Low levels of the isochrone potential, bounded by tangent power laws

In the continuum in three dimensions, H = −½∇² + V(r) (ħ = 1, unit mass), with V(r) = −1/(1 + √(1 + r²)). A level (n,ℓ) has n radial nodes and angular momentum ℓ. Bound (0,0), (0,1), (1,0), (1,1), (2,0), (1,2), (0,4), (2,1) and (3,0), with errors relative to each level's binding energy.

Bounds are rounded outwards (lower ones down, upper ones up). Errors and gaps come from the printed numbers.

Here V′ = r/((1 + √(1 + r²))²√(1 + r²)) is positive, and V″ = −(−1 − √(1 + r²) + 2r²√(1 + r²))/((1 + r²)^(3/2) (1 + √(1 + r²))³). If V is a convex function of h(r), each tangent c + a h lies below V and bounds every level from below, by min–max. Concavity gives upper bounds. Any contact radius t is valid. The tables round the best t, and give the tangent's a and c, the level in the potential a h, and the bound that results. Errors are measured from the middle of the node count's intervals, in the last table.

For h = −1/r, rV″ + 2V′ = r(3 + 2r² + 3√(1 + r²))/((1 + r²)^(3/2) (1 + √(1 + r²))³) is positive, so V is convex in h. Then a = t³/((1 + √(1 + t²))²√(1 + t²)) and c = −1/((1 + √(1 + t²))√(1 + t²)). The Coulomb levels give E ≥ c − 0.5a²/N², with N = n + ℓ + 1. This is best where t³V′ = t⁴/((1 + √(1 + t²))²√(1 + t²)) equals N².
level | N | t | a | c | level of a h | lower | error
(0,0) | 1 | 2.4 | 0.4103 | −0.1068 | −0.0842 | −0.191 | 18%
(0,1) | 2 | 5.7 | 0.6947 | −0.02546 | −0.06033 | −0.0858 | 6.9%
(1,0) | 2 | 5.7 | 0.6947 | −0.02546 | −0.06033 | −0.0858 | 31%
(1,1) | 3 | 10.9 | 0.8291 | −0.00765 | −0.03819 | −0.0459 | 12%
(2,0) | 3 | 10.9 | 0.8291 | −0.00765 | −0.03819 | −0.0459 | 30%
(1,2) | 4 | 17.9 | 0.89294 | −0.00295 | −0.02492 | −0.0279 | 5.6%
(0,4) | 5 | 27 | 0.92798 | −0.001321 | −0.017223 | −0.01855 | 0.79%
(2,1) | 4 | 17.9 | 0.89294 | −0.00295 | −0.02492 | −0.0279 | 13%
(3,0) | 4 | 17.9 | 0.89294 | −0.00295 | −0.02492 | −0.0279 | 27%

For h = r², rV″ − V′ = −r³(1 + 3√(1 + r²))/((1 + r²)^(3/2) (1 + √(1 + r²))³) is negative, so V is concave in h. Then a = 0.5/((1 + √(1 + t²))²√(1 + t²)) and c = −1/(1 + √(1 + t²)) − 0.5t²/((1 + √(1 + t²))²√(1 + t²)). The oscillator gives E ≤ c + M√(0.5a), with M = 4n + 2ℓ + 3. This is best where t³V′ = t⁴/((1 + √(1 + t²))²√(1 + t²)) equals 0.25M².
level | M | t | a | c | level of a h | upper | error
(0,0) | 3 | 3.9 | 0.0049159235 | −0.273730 | 0.148734 | −0.124 | 23%
(0,1) | 5 | 8.1 | 0.0007299 | −0.15704 | 0.09552 | −0.0615 | 23%
(1,0) | 7 | 14.1 | 0.00015441 | −0.09677 | 0.06151 | −0.0352 | 46%
(1,1) | 9 | 22 | 0.00004283 | −0.06417 | 0.04165 | −0.0225 | 45%
(2,0) | 11 | 32 | 0.00001433 | −0.04496 | 0.02944 | −0.0155 | 56%
(1,2) | 11 | 32 | 0.00001433 | −0.04496 | 0.02944 | −0.0155 | 41%
(0,4) | 11 | 32 | 0.00001433 | −0.04496 | 0.02944 | −0.0155 | 16%
(2,1) | 13 | 44 | 5.607×10⁻⁶ | −0.03307 | 0.02177 | −0.0113 | 54%
(3,0) | 15 | 58 | 2.475×10⁻⁶ | −0.02527 | 0.01669 | −0.0085 | 61%

A validated node count gives the true levels. They are shown with the gap between the best bounds above, the uncertified mean radius, and the local power 1 + rV″/V′ there:
level | E between | envelope gap | ⟨r⟩ | power
(0,0) | −0.1613 and −0.1612 | 42% | 3.67 | −0.41
(0,1) | −0.08023 and −0.08022 | 30% | 7.35 | −0.71
(1,0) | −0.06543 and −0.06542 | 77% | 10.5 | −0.80
(1,1) | −0.04090 and −0.04089 | 57% | 16.3 | −0.87
(2,0) | −0.03527 and −0.03526 | 86% | 20.3 | −0.90
(1,2) | −0.02643 and −0.02642 | 47% | 24.4 | −0.92
(0,4) | −0.018405 and −0.018404 | 17% | 29.7 | −0.93
(2,1) | −0.02473 and −0.02472 | 67% | 28.3 | −0.93
(3,0) | −0.02202 and −0.02201 | 88% | 33.1 | −0.94

Of the eight steps between these levels in order of energy, the envelopes prove (0,0) < (0,1). Convexity in −1/r itself (Baumgartner–Grosse–Martin) puts (1,0) above (0,1), (2,0) above (1,1), (2,1) above (1,2) and (3,0) above (2,1), in fact by 0.015, 0.0056, 0.0017 and 0.0027. Concavity in r² puts (2,0) below (1,2) and (1,2) below (0,4), in fact by 0.0088 and 0.0080.